Raising a lower bound with many small moment matrices: 8 electrons in 6 orbitals of the singlet [CH]OC#N

The singlet C₂HNO (SMILES [CH]OC#N, with its heavy atoms numbered from the left). Bond lengths in Å: C1–O 1.29. We keep 8 electrons in 6 atom-centred combinations of RHF/6-31G* orbitals, and freeze the other 20. They are 1 = sp(C1→O), 2 = sp(O→C1), 3 = sp(O), 4 = p(O), 5 = sp(C1), 6 = p(C1).

Let a_p and b_p remove an up and a down electron from orbital p, and E_pq = a_p†a_q + b_p†b_q. Then H = Σ h_pq E_pq + ½ Σ (pq|rs) (E_pq E_rs − δ_qr E_ps) is defined by these rounded integrals, with h_pq = h_qp and (pq|rs) = (qp|rs) = (rs|pq). Any others are set to zero. That can drop small repulsion integrals, apart from their mean field, which we add to h. With that and the rounding, this H is only a model of the active space. Energies are in millihartree.
h11 = −3795, h22 = −5356, h33 = −4787, h44 = −4648, h55 = −3256, h66 = −3286, h12 = −643, h13 = −82, h15 = −288, h23 = −279, h25 = 75, h35 = −57, h46 = −94
(11|11) = 762, (11|22) = 576, (11|33) = 411, (11|44) = 438, (11|55) = 556, (11|66) = 606, (22|22) = 1096, (22|33) = 738, (22|44) = 793, (22|55) = 377, (22|66) = 423, (33|33) = 881, (33|44) = 714, (33|55) = 303, (33|66) = 326, (44|44) = 783, (44|55) = 310, (44|66) = 351, (55|55) = 662, (55|66) = 555, (66|66) = 625
(12|12) = 20, (13|13) = 13, (14|14) = 7, (15|15) = 52, (16|16) = 58, (23|23) = 58, (24|24) = 89, (25|25) = 8, (26|26) = 2, (34|34) = 73, (36|36) = 2, (46|46) = 5, (56|56) = 78
(11|12) = 38, (11|13) = −44, (11|15) = 37, (11|23) = 17, (11|35) = 3, (11|46) = 6, (22|12) = 22, (22|13) = −7, (22|15) = 43, (22|23) = 39, (22|25) = −52, (22|35) = 7, (22|46) = −5, (33|12) = −8, (33|13) = 33, (33|15) = 36, (33|23) = 41, (33|25) = −30, (33|35) = −4, (33|46) = −15, (44|12) = 4, (44|13) = 13, (44|15) = 32, (44|23) = 24, (44|25) = −38, (44|46) = −11, (55|12) = −5, (55|13) = −19, (55|15) = 5, (55|23) = 19, (55|25) = 21, (55|35) = −7, (55|46) = −8, (66|12) = 10, (66|13) = −33, (66|15) = 16, (66|23) = 13, (66|25) = 9, (66|35) = −3, (66|46) = −3
(12|13) = −6, (12|15) = 10, (12|25) = −3, (12|35) = 3, (12|46) = 7, (13|15) = 4, (13|23) = −2, (13|46) = −2, (14|16) = 12, (14|24) = 9, (14|26) = 3, (14|34) = 8, (14|36) = −2, (14|56) = 9, (15|23) = 11, (15|25) = −9, (15|46) = 5, (16|24) = 20, (16|26) = 2, (16|34) = 8, (16|36) = −7, (16|56) = 33, (23|25) = 3, (23|35) = −2, (24|26) = 3, (24|34) = 41, (24|36) = −5, (24|45) = −6, (24|56) = 10, (26|56) = 3, (34|36) = −6, (34|45) = −3, (34|56) = 7, (36|56) = −6, (45|56) = −5

E₀ is the lowest energy of this finite-basis H for 8 electrons with total spin 0. ⟨H⟩ is linear in the moments γ_pq = ⟨E_pq⟩ and Γ(pq|rs) = ⟨E_pq E_rs⟩ − δ_qr γ_ps, the spin-free one- and two-electron reduced density matrices (RDMs). As H is real, we can take the state to be real, with γ_pq = γ_qp and Γ(pq|rs) = Γ(rs|pq) = Γ(qp|sr). Minimizing ⟨H⟩ over all values of the moments that meet a chosen set of necessary conditions is a semidefinite program, and gives a lower bound (the variational 2-RDM method, or bootstrap).

Our operators are the excitations E_pq, the triplet excitations M_pq = √6 b_p†a_q, the singlet pairs S_pq = b_q a_p + b_p a_q, the triplet pairs T_pq = √6 a_q a_p, the hole pairs S† and T†, and c_p = √2 a_p and c†. The square roots only clear fractions. Averaging a state over all directions of its spin leaves γ and Γ unchanged, so we always do so, for trial states too. Then γ and Γ determine the averages of our operators' products. Normal ordering gives
⟨S_pq†S_rs⟩ = Γ(pr|qs) + Γ(ps|qr)
⟨T_pq†T_rs⟩ = Γ(pr|qs) − Γ(ps|qr)
For holes, add 2δ_pq w_rs + 2δ_rs w_pq − δ_ps w_rq − δ_rq w_ps to each Γ(pq|rs), where w = δ − γ.

The N-representability conditions that we impose are:
- Sum rules, two for the number of electrons and one for the total spin: Σ γ_pp = 8, Σ_r Γ(pq|rr) = 7γ_pq and Σ_r Γ(pr|rq) = −2γ_pq.
- Box bounds: 0 ≤ γ_pp ≤ 2, 0 ≤ Γ(pp|qq) ≤ 4, and any other γ is within ±1 and Γ within ±2.
- ⟨A†A⟩ ≥ 0 for each single operator A above.
- The square O†O has ⟨O†O⟩ ≥ 0 for every real combination O of the operators in a chosen basis, so that their moment matrix ⟨A†B⟩ is positive semidefinite. It has a block for each type of operator, and the constant 1 counts as type E. Complete blocks give the P (S, T), Q (S†, T†) and G (E, M) conditions.

This H is small enough to diagonalize, so we do that first. To make a trial state, we take the main kets of the exact lowest state, and optimize and round their amplitudes. This trial state, which we don't normalize, gives an upper bound. In its kets, pq creates the singlet pair a_p†b_q† + a_q†b_p†, and pp creates a_p†b_p†.
ψ = 500|22 33 44 55⟩ + 399|12 33 44 55⟩ + 241|11 33 44 55⟩ + 234|22 33 46 55⟩ + 146|12 33 46 55⟩ − 81|22 33 44 66⟩ − 66|12 33 44 66⟩ + 65|11 33 46 55⟩ + 55|22 33 55 66⟩ − 40|11 33 44 66⟩ + 26|12 33 55 66⟩ − 19|11 22 33 44⟩ − 14|22 35 44 66⟩ − 11|11 22 33 55⟩ − 10|11 22 33 46⟩ − 10|11 22 44 55⟩ + 10|13 22 46 55⟩ − 9|11 23 44 55⟩ + 9|11 33 55 66⟩ − 9|12 35 44 66⟩ + 9|16 24 33 55⟩ − 8|11 25 33 44⟩ − 7|11 23 46 55⟩ − 7|11 25 33 46⟩ + 7|15 22 33 46⟩ − 6|14 22 33 56⟩ − 5|22 44 55 66⟩ − 5|33 44 55 66⟩ − 4|11 35 44 66⟩ − 4|15 22 33 44⟩ + 4|15 22 33 66⟩ + 3|11 24 33 56⟩ + 3|13 22 55 66⟩ − 2|12 44 55 66⟩
Its energy is U ≈ −21346.831, and its correlation energy, counted from the determinant of its most occupied natural orbitals, is 40. The orbitals hold 0.65, 1.36, 2.00, 1.75, 1.96 and 0.29 electrons, each rounded separately. By the gap we mean U minus the lower bound, and by a gain or loss a rise or fall of the lower bound. We also solve with complete blocks beforehand, and use that bound and E₀ to judge our progress and decide when to stop.

We start with these operators in the basis:
Complete blocks: E, M
The bound is then −21362.05.

Small matrices are cheaper than large ones, so instead of enlarging that basis we now choose small sets of operators of one type, and require each set's own moment matrix to be positive semidefinite. Sets may overlap. A step can start a new set, extend one, or merge two, and its cost is the number of new entries below the diagonal. At each step we look for moves that would rule out the current minimizer, and shortlist them by cheap estimates that use ψ. We try each candidate by solving again, and keep the one that gains most for its cost. Those that we show or work through are picked afterwards: the best of each sort of move, and a random sample of the others. Choices are made before rounding, and ties or very near ties are broken arbitrarily. Gains, losses and computed bounds follow from the rounded gaps, so a very small gain or loss shows as zero. Moments, matrix entries, weights and other diagnostics are each rounded from unrounded values, so they can disagree in the last digits, or show as zero when small. Numbers are computed in floating point unless they are called proved. Proved bounds are rounded outwards, and the windows between them come from the printed numbers, as do percentages. By the minimizer we mean the optimal moments, taken near their analytic centre if they aren't unique.

Steps 1 to 9, showing only what we keep:
step | gap | choice | cost | gain
1 | 15.22 | start {S44†, S55†} | 1 | 2.08
2 | 13.14 | start {S22†, S55†, S66†} | 3 | 3.63
3 | 9.51 | start {S33†, S44†} | 1 | 0.54
4 | 8.97 | merge {S44†, S55†} and {S22†, S55†, S66†} | 2 | 0.51
5 | 8.46 | add S22† to {S33†, S44†} | 2 | 0.45
6 | 8.01 | start {T24†, T34†} | 1 | 0.34
7 | 7.67 | start {T16†, T24†, T26†} | 3 | 0.54
8 | 7.13 | add T45† to {T16†, T24†, T26†} | 3 | 0.78
9 | 6.35 | start {T12†, T46†} | 1 | 0.15

The dual solution is a certificate: it writes ⟨H⟩ as the bound plus nonnegative terms, such as weighted squares. A term's slack is its value in ψ, so the slacks add up to the gap and show where the bound, or ψ, falls short. In a tight certificate, an operator's square can therefore have a large weight only if the operator nearly annihilates ψ. A certificate's split into squares isn't unique, so squares that we quote in different places can come from different splits.

Step 10. The gap is 6.20. We try 21 candidates, and show 6.
Slack in each block or other part of the certificate, leaving out any that rounds to zero: single operators 0.2, E 2.8, M 2.2, S† 0.8, T† 0.2.
The off-diagonal moments that lower the minimizer's energy most, relative to ψ, are Γ(15|15) = −0.09 (−0.03 in ψ; coefficient 52 in ⟨H⟩, counting every term with this moment), γ15 = 0.024 (0.020 in ψ; coefficient −576 in ⟨H⟩), Γ(16|56) = −0.015 (0.000 in ψ; coefficient 66 in ⟨H⟩) and Γ(15|25) = 0.07 (0.03 in ψ; coefficient −18 in ⟨H⟩).
For A = S34† and B = S14†,
⟨A†A⟩ = 2 − γ33 − γ44 + Γ(33|44) + Γ(34|43) = 0
⟨A†B⟩ = −γ13 + Γ(13|44) + Γ(14|43) = −0.014, ⟨B†B⟩ = 2 − γ11 − γ44 + Γ(11|44) + Γ(14|41) = 0.21
So O = A + 0.06B has ⟨O†O⟩ = −0.00092, against 0.000061 in ψ.
candidate | a violated O | ⟨O†O⟩ | in ψ | cost | gain
merge {T24†, T34†} and {T16†, T24†, T26†, T45†} | T34† − 0.4 T45† − 0.2 T26† − 0.17 T16† | −0.0047 | 0.0027 | 3 | 0.19
add S12† to {S22†, S44†, S55†, S66†} | S55† − 0.7 S22† − 0.5 S12† + 0.2 S66† | −0.015 | 0.0083 | 4 | 0.06
add S46† to {S22†, S44†, S55†, S66†} | S44† + 0.2 S46† + 0.1 S22† | −0.0042 | 0.0016 | 4 | 0.30
add T14† to {T16†, T24†, T26†, T45†} | T14† + 0.5 T24† − 0.4 T26† | −0.011 | 0.0018 | 4 | 0.47
start {S14†, S34†} | S34† + 0.06 S14† | −0.00092 | 0.000061 | 1 | 0.06
start {T14†, T24†, T26†} | T14† + 0.5 T24† − 0.4 T26† | −0.011 | 0.0018 | 3 | 0.36
We start {T14†, T24†, T26†}.

Step 11. The gap is 5.84. We try 22 candidates, and show 7.
candidate | a violated O | ⟨O†O⟩ | in ψ | cost | gain
merge {T24†, T34†} and {T16†, T24†, T26†, T45†} | T34† − 0.7 T45† − 0.1 T16† − 0.1 T26† | −0.0066 | 0.0014 | 3 | 0.20
add S25† to {S22†, S44†, S55†, S66†} | S55† + 0.5 S25† + 0.2 S22† + 0.2 S66† | −0.0066 | 0.014 | 4 | 0.30
add S46† to {S22†, S33†, S44†} | S44† + 0.2 S46† + 0.1 S22† | −0.0037 | 0.0016 | 3 | 0.19
add T36† to {T14†, T24†, T26†} | T36† + 0.7 T14† − 0.4 T26† | −0.0063 | 0.0013 | 3 | 0.11
start {S26†, S34†} | S34† + 0.03 S26† | −0.00062 | 0.000025 | 1 | 0.04
start {T14†, T24†, T56†} | T24† − T56† + 0.6 T14† | −0.016 | 0.0036 | 3 | 0.02
start {T15†, T46†} | T46† − 0.1 T15† | −0.0017 | 0.0015 | 1 | 0.09
We start {T15†, T46†}.

Step 12. The gap is 5.75. We try 23 candidates, and show 8.
The minimizer has γ66 = 0.301 (0.288 in ψ). For A = T14†, B = T26† and C = T16†,
⟨A†A⟩ = 6 − 3γ11 − 3γ44 + Γ(11|44) − Γ(14|41) = 0.5513
⟨A†B⟩ = Γ(12|46) − Γ(16|42) = 0.9602, ⟨B†B⟩ = 6 − 3γ22 − 3γ66 + Γ(22|66) − Γ(26|62) = 1.6803
⟨A†C⟩ = −3γ46 + Γ(11|46) − Γ(14|61) = −1.327, ⟨B†C⟩ = −3γ12 + Γ(12|66) − Γ(16|62) = −2.369, ⟨C†C⟩ = 6 − 3γ11 − 3γ66 + Γ(11|66) − Γ(16|61) = 3.41
So O = A − B − 0.3C has ⟨O†O⟩ = −0.0071, against 0.0046 in ψ.
candidate | a violated O | ⟨O†O⟩ | in ψ | cost | gain
merge {S22†, S44†, S55†, S66†} and {S22†, S33†, S44†} | S33† + S55† + 0.3 S22† + 0.2 S66† | −0.013 | 0.013 | 2 | 0.05
merge {T16†, T24†, T26†, T45†} and {T14†, T24†, T26†} | T14† − T26† − 0.3 T16† | −0.0071 | 0.0046 | 2 | 0.15
add S25† to {S22†, S44†, S55†, S66†} | S55† + 0.5 S25† + 0.2 S22† + 0.2 S66† | −0.0073 | 0.014 | 4 | 0.34
add T45† to {T24†, T34†} | T34† − 0.8 T45† − 0.2 T24† | −0.0069 | 0.0012 | 2 | 0.09
add T14† to {T16†, T24†, T26†, T45†} | T14† − T26† − 0.3 T16† | −0.0071 | 0.0046 | 4 | 0.15
add T36† to {T14†, T24†, T26†} | T36† + 0.7 T14† − 0.4 T26† | −0.0068 | 0.0013 | 3 | 0.14
start {S14†, S24†} | S24† + 0.5 S14† | −0.0043 | 0.00075 | 1 | 0.06
start {S24†, S26†} | S24† + 0.3 S26† | −0.0016 | 0.0019 | 1 | 0.03
We add S25† to {S22†, S44†, S55†, S66†}.

Step 13. The gap is 5.41. We try 18 candidates, and show 7.
candidate | a violated O | ⟨O†O⟩ | in ψ | cost | gain
merge {T24†, T34†} and {T16†, T24†, T26†, T45†} | T34† − 0.7 T45† − 0.08 T16† − 0.05 T26† | −0.0068 | 0.0013 | 3 | 0.18
merge {T16†, T24†, T26†, T45†} and {T14†, T24†, T26†} | T14† − T26† − 0.3 T16† | −0.0065 | 0.0046 | 2 | 0.13
add S46† to {S22†, S33†, S44†} | S44† + 0.2 S46† + 0.1 S22† | −0.0026 | 0.0016 | 3 | 0.13
add T45† to {T24†, T34†} | T34† − 0.8 T45† − 0.2 T24† | −0.0075 | 0.0012 | 2 | 0.10
add T14† to {T16†, T24†, T26†, T45†} | T14† − T26† − 0.3 T16† | −0.0065 | 0.0046 | 4 | 0.13
start {S14†, S16†, S56†} | S56† + 0.5 S14† + 0.25 S16† | −0.0073 | 0.0016 | 3 | 0.19
start {S35†, S44†} | S35† − 0.5 S44† | −0.0037 | 0.0012 | 1 | 0.05
We merge {T16†, T24†, T26†, T45†} and {T14†, T24†, T26†}.

Step 14. The gap is 5.28. We try 20 candidates, and show 8.
Terms with most slack, taking at most one from each block: the square of E66 + 0.88 E55 − 0.85 E22 − 1.71 + … with weight 120 has 0.6; the square of S55† + 0.38 S44† + 0.27 S25† + 0.22 S22† + … with weight 80 has 0.6; the square of M55 + 0.86 M44 − 0.83 M21 + 0.71 M22 + … with weight 18 has 0.43.
The minimizer has Γ(12|44) = 1.618 (1.631 in ψ; coefficient 8 in ⟨H⟩). For A = S24† and B = S14†,
⟨A†A⟩ = 2 − γ22 − γ44 + Γ(22|44) + Γ(24|42) = 0.0481
⟨A†B⟩ = −γ12 + Γ(12|44) + Γ(14|42) = −0.1023, ⟨B†B⟩ = 2 − γ11 − γ44 + Γ(11|44) + Γ(14|41) = 0.200
So O = A + 0.5B has ⟨O†O⟩ = −0.0042, against 0.00075 in ψ.
candidate | a violated O | ⟨O†O⟩ | in ψ | cost | gain
merge {T24†, T34†} and {T14†, T16†, T24†, T26†, T45†} | T34† − 0.6 T45† − 0.34 T26† + 0.3 T14† − 0.15 T16† | −0.0073 | 0.0013 | 4 | 0.17
add S35† to {S22†, S25†, S44†, S55†, S66†} | S35† − 0.6 S44† | −0.0046 | 0.0024 | 5 | 0.17
add T45† to {T24†, T34†} | T34† − 0.7 T45† − 0.2 T24† | −0.0058 | 0.0013 | 2 | 0.09
start {S14†, S16†, S56†} | S56† + 0.5 S14† + 0.2 S16† | −0.0061 | 0.00087 | 3 | 0.19
start {S14†, S24†} | S24† + 0.5 S14† | −0.0042 | 0.00075 | 1 | 0.07
start {S35†, S44†} | S35† − 0.6 S44† | −0.0046 | 0.0024 | 1 | 0.07
start {S36†, S56†} | S56† − 0.9 S36† | −0.0046 | 0.0017 | 1 | 0.06
start {T36†, T45†} | T36† − 0.5 T45† | −0.0030 | 0.0021 | 1 | 0.06
We start {S14†, S24†}.

Step 15. The gap is 5.21. We try 21 candidates, and show 8.
For A = S34† and B = S14†,
⟨A†A⟩ = 2 − γ33 − γ44 + Γ(33|44) + Γ(34|43) = 0
⟨A†B⟩ = −γ13 + Γ(13|44) + Γ(14|43) = −0.0111, ⟨B†B⟩ = 2 − γ11 − γ44 + Γ(11|44) + Γ(14|41) = 0.20
So O = A + 0.06B has ⟨O†O⟩ = −0.00061, against 0.000061 in ψ.
candidate | a violated O | ⟨O†O⟩ | in ψ | cost | gain
merge {S22†, S33†, S44†} and {S22†, S25†, S44†, S55†, S66†} | S33† + 0.9 S55† + 0.2 S22† + 0.2 S25† + 0.18 S66† | −0.012 | 0.0059 | 3 | 0.05
merge {T24†, T34†} and {T14†, T16†, T24†, T26†, T45†} | T34† − 0.6 T45† + 0.35 T14† − 0.35 T26† − 0.15 T16† | −0.0073 | 0.0014 | 4 | 0.16
add S46† to {S22†, S33†, S44†} | S44† + 0.2 S46† + 0.1 S22† | −0.0033 | 0.0016 | 3 | 0.21
add S46† to {S22†, S25†, S44†, S55†, S66†} | S44† + 0.5 S46† + 0.13 S66† + 0.1 S22† | −0.0067 | 0.0020 | 5 | 0.25
add T45† to {T24†, T34†} | T34† − 0.7 T45† − 0.2 T24† | −0.0052 | 0.0013 | 2 | 0.08
start {S11†, S12†, S22†} | S12† + 0.9 S22† + 0.4 S11† | −0.0089 | 0.0028 | 3 | 0.24
start {S14†, S34†} | S34† + 0.06 S14† | −0.00061 | 0.000061 | 1 | 0.05
start {T14†, T26†, T36†} | T36† + 0.6 T14† − 0.35 T26† | −0.0048 | 0.00090 | 3 | 0.11
We start {S11†, S12†, S22†}.

Step 16. The gap is 4.97. We try 21 candidates, and show 6.
The minimizer has Γ(33|55) = 3.895 (3.910 in ψ) and Γ(44|44) = 1.505 (1.518 in ψ). For A = S35† and B = S44†,
⟨A†A⟩ = 2 − γ33 − γ55 + Γ(33|55) + Γ(35|53) = 0.0032
⟨A†B⟩ = 2Γ(34|54) = 0.0106, ⟨B†B⟩ = 4 − 4γ44 + 2Γ(44|44) = 0.017
So O = A − 0.5B has ⟨O†O⟩ = −0.0032, against 0.0012 in ψ.
candidate | a violated O | ⟨O†O⟩ | in ψ | cost | gain
merge {S22†, S33†, S44†} and {S11†, S12†, S22†} | S22† + 0.8 S12† + 0.6 S44† + 0.2 S11† | −0.0088 | 0.0068 | 4 | 0.09
merge {T24†, T34†} and {T14†, T16†, T24†, T26†, T45†} | T34† − 0.5 T45† + 0.4 T14† − 0.4 T26† − 0.17 T16† | −0.0062 | 0.0022 | 4 | 0.14
add S35† to {S22†, S33†, S44†} | S35† − 0.5 S44† | −0.0032 | 0.0012 | 3 | 0.08
add S46† to {S22†, S33†, S44†} | S44† + 0.2 S46† + 0.1 S22† | −0.0027 | 0.0016 | 3 | 0.15
add T36† to {T14†, T16†, T24†, T26†, T45†} | T36† + 0.6 T14† − 0.34 T26† | −0.0038 | 0.0012 | 5 | 0.13
start {S14†, S16†, S56†} | S56† + 0.4 S14† + 0.2 S16† | −0.0045 | 0.0010 | 3 | 0.12
We add S46† to {S22†, S33†, S44†}.

Step 17. The gap is 4.82. We try 21 candidates, and show 5.
candidate | a violated O | ⟨O†O⟩ | in ψ | cost | gain
merge {T24†, T34†} and {T14†, T16†, T24†, T26†, T45†} | T34† − 0.6 T45† + 0.4 T14† − 0.4 T26† − 0.18 T16† | −0.0066 | 0.0034 | 4 | 0.16
add T45† to {T24†, T34†} | T34† − 0.6 T45† − 0.2 T24† | −0.0040 | 0.0013 | 2 | 0.07
start {S35†, S44†} | S35† − 0.5 S44† | −0.0018 | 0.0012 | 1 | 0.02
start {T14†, T16†, T36†} | T36† + 0.2 T14† + 0.1 T16† | −0.0019 | 0.00072 | 3 | 0.10
start {T36†, T56†} | T36† − 0.8 T56† | −0.0048 | 0.0031 | 1 | 0.06
We start {T36†, T56†}.

Step 18. The gap is 4.76. We try 22 candidates, and show 6.
candidate | a violated O | ⟨O†O⟩ | in ψ | cost | gain
merge {S11†, S12†, S22†} and {S22†, S33†, S44†, S46†} | S22† + 0.9 S44† + 0.5 S12† + 0.5 S33† + 0.1 S46† | −0.015 | 0.0062 | 6 | 0.17
merge {T24†, T34†} and {T36†, T56†} | T34† + T56† + 0.1 T36† | −0.011 | 0.0053 | 4 | 0.06
add S36† to {S14†, S24†} | S24† − 0.9 S36† + 0.5 S14† | −0.0032 | 0.00063 | 2 | 0.05
add S55† to {S11†, S12†, S22†} | S22† + 0.94 S12† + 0.3 S11† − 0.2 S55† | −0.0037 | 0.0039 | 3 | 0.10
add S66† to {S11†, S12†, S22†} | S12† + S22† + 0.34 S11† + 0.03 S66† | −0.0034 | 0.0023 | 3 | 0.08
start {S14†, S34†} | S34† + 0.05 S14† | −0.00052 | 0.000015 | 1 | 0.04
We start {S14†, S34†}.

Step 19. The gap is 4.72. We try 21 candidates, and show 9.
candidate | a violated O | ⟨O†O⟩ | in ψ | cost | gain
merge {S11†, S12†, S22†} and {S22†, S33†, S44†, S46†} | S22† + 0.9 S44† + 0.5 S12† + 0.4 S33† + 0.1 S46† | −0.015 | 0.0065 | 6 | 0.17
merge {T12†, T46†} and {T15†, T46†} | T12† − T46† + 0.1 T15† | −0.0010 | 0.00027 | 1 | 0.02
add S44† to {S11†, S12†, S22†} | S22† + 0.6 S44† + 0.5 S12† | −0.0067 | 0.012 | 3 | 0.09
add S46† to {S11†, S12†, S22†} | S22† + 0.95 S12† + 0.3 S11† − 0.1 S46† | −0.0032 | 0.0038 | 3 | 0.08
add S55† to {S11†, S12†, S22†} | S22† + 0.93 S12† + 0.27 S11† − 0.2 S55† | −0.0042 | 0.0023 | 3 | 0.10
add T56† to {T24†, T34†} | T34† + T56† | −0.011 | 0.0051 | 2 | 0.03
start {S14†, S16†, S56†} | S56† + 0.4 S14† + 0.2 S16† | −0.0038 | 0.0010 | 3 | 0.09
start {S16†, S26†, S56†} | S56† + 0.34 S26† + 0.26 S16† | −0.0027 | 0.0015 | 3 | 0.07
start {T14†, T16†, T36†} | T36† + 0.2 T14† + 0.1 T16† | −0.0013 | 0.00072 | 3 | 0.05
We add S55† to {S11†, S12†, S22†}.

Step 20. The gap is 4.62. We try 20 candidates, and show 6.
Slack by part: single operators 0.09, E 1.81, M 1.18, S† 0.97, T† 0.57.
candidate | a violated O | ⟨O†O⟩ | in ψ | cost | gain
merge {S22†, S25†, S44†, S55†, S66†} and {S11†, S12†, S22†, S55†} | S55† + 0.54 S12† + 0.5 S11† + 0.2 S66† | −0.0074 | 0.014 | 6 | 0.15
merge {T24†, T34†} and {T14†, T16†, T24†, T26†, T45†} | T34† + 0.6 T14† − 0.6 T26† − 0.2 T16† − 0.2 T45† | −0.0045 | 0.0020 | 4 | 0.09
add S35† to {S22†, S25†, S44†, S55†, S66†} | S35† − 0.9 S55† − 0.2 S22† − 0.2 S66† | −0.0083 | 0.0077 | 5 | 0.11
add S11† to {S22†, S33†, S44†, S46†} | S44† + 0.6 S22† − 0.2 S11† + 0.16 S46† | −0.0045 | 0.0076 | 4 | 0.09
add S66† to {S11†, S12†, S22†, S55†} | S55† + 0.54 S12† + 0.5 S11† + 0.2 S66† | −0.0074 | 0.014 | 4 | 0.05
start {S16†, S26†, S56†} | S56† + 0.4 S26† + 0.3 S16† | −0.0032 | 0.0016 | 3 | 0.07
We merge {S22†, S25†, S44†, S55†, S66†} and {S11†, S12†, S22†, S55†}.

Step 21. The gap is 4.47. We try 20 candidates, and show 6.
Off the diagonal, the energy is lowered most by γ15 = 0.025 (0.020 in ψ; coefficient −576 in ⟨H⟩), Γ(15|15) = −0.07 (−0.03 in ψ; coefficient 52 in ⟨H⟩), Γ(16|16) = −0.013 (−0.001 in ψ; coefficient 58 in ⟨H⟩) and Γ(56|56) = −0.251 (−0.242 in ψ; coefficient 78 in ⟨H⟩).
The minimizer has γ66 = 0.300 (0.288 in ψ). For A = S56†, B = S14† and C = S16†,
⟨A†A⟩ = 2 − γ55 − γ66 + Γ(55|66) + Γ(56|65) = 0
⟨A†B⟩ = Γ(15|46) + Γ(16|45) = 0.0040, ⟨B†B⟩ = 2 − γ11 − γ44 + Γ(11|44) + Γ(14|41) = 0.198
⟨A†C⟩ = −γ15 + Γ(15|66) + Γ(16|65) = −0.025, ⟨B†C⟩ = −γ46 + Γ(11|46) + Γ(14|61) = −0.460, ⟨C†C⟩ = 2 − γ11 − γ66 + Γ(11|66) + Γ(16|61) = 1.13
So O = A + 0.4B + 0.2C has ⟨O†O⟩ = −0.0035, against 0.0010 in ψ.
candidate | a violated O | ⟨O†O⟩ | in ψ | cost | gain
merge {T24†, T34†} and {T36†, T56†} | T34† + T56† + 0.03 T36† | −0.012 | 0.0052 | 4 | 0.06
merge {T12†, T46†} and {T15†, T46†} | T12† − 0.9 T46† + 0.2 T15† | −0.0016 | 0.0017 | 1 | 0.04
add S36† to {S14†, S24†} | S24† − 0.9 S36† + 0.5 S14† | −0.0027 | 0.00063 | 2 | 0.04
add S15† to {S11†, S12†, S22†, S25†, S44†, S55†, S66†} | S55† + 0.7 S25† + 0.5 S15† + 0.17 S66† + 0.1 S11† | −0.0062 | 0.010 | 7 | 0.21
start {S14†, S16†, S56†} | S56† + 0.4 S14† + 0.2 S16† | −0.0035 | 0.0010 | 3 | 0.09
start {T34†, T56†} | T34† + T56† | −0.012 | 0.0051 | 1 | 0.02
We merge {T12†, T46†} and {T15†, T46†}.

We stop here to keep the program small. We end with 8 sets and 44 entries, for which the bound is −21351.26 and the gap is 4.43:
set | loss if removed
S14†, S24† | 0.35
S22†, S33†, S44†, S46† | 0.87
S14†, S34† | 0.03
S11†, S12†, S22†, S25†, S44†, S55†, S66† | 3.76
T24†, T34† | 0.48
T14†, T16†, T24†, T26†, T45† | 1.14
T36†, T56† | 0.07
T12†, T15†, T46† | 0.36
Merging all the sets of each type would take 121 entries and leave a gap of 3.97.

Completing every block, which gives all of P, Q and G, would leave a gap of 1.615. Adding the T1 and T2 conditions as well, ⟨O†O + OO†⟩ ≥ 0 for every cubic O, would leave 0.220.

The sum-of-squares certificate for the conditions that we chose, rounded to rational numbers and verified in exact arithmetic, proves E₀ ≥ −21351.26. These are some of its main squares:
weight | operator | slack
199 | E21 + 0.94 E11 + 0.74 E66 − 1.65 + … | 0.32
101 | T24† + 0.52 T26† + 0.3 T14† + 0.26 T16† + … | 0.05
94 | M22 − 0.43 M21 + 0.4 M11 − 0.39 M46 + … | 0.18
86 | E55 + 0.94 E66 + 0.79 E44 − 3.51 + … | 0.37
73 | T14† − 0.88 T26† − 0.23 T16† − 0.08 T45† | 0.21
66 | S22† + 0.99 S12† + 0.34 S11† + 0.09 S44† + … | 0.08
The operator T24† + 0.7 T14† puts an electron into the bonding combination of sp(O→C1) and sp(C1→O), φ2 + 0.7φ1 (where φ_p is orbital p), which already holds 1.99 electrons. So its square averages to only 0.011 in ψ, against 0.19 for T24† alone.
The operator M22 − 1.5 M21 takes an electron from the antibonding combination of sp(O→C1) and sp(C1→O), φ2 − 1.5φ1, which holds only 0.017 electrons. So its square averages to only 0.050 in ψ, against 1.4 for M22 alone.
The sum E44 + E55 + E66 counts the electrons in p(O), sp(C1) and p(C1) together, and that number fluctuates much less than its parts: its variance is 0.0056 in ψ, against 0.082 for E55 alone.

With the trial state, we have proved −21351.26 ≤ E₀ ≤ −21346.83, a window of 4.43, or 11% of ψ's correlation energy. Our earlier diagonalization gave E₀ ≈ −21347.03, so the lower bound is off by 4.23 and the upper by 0.20.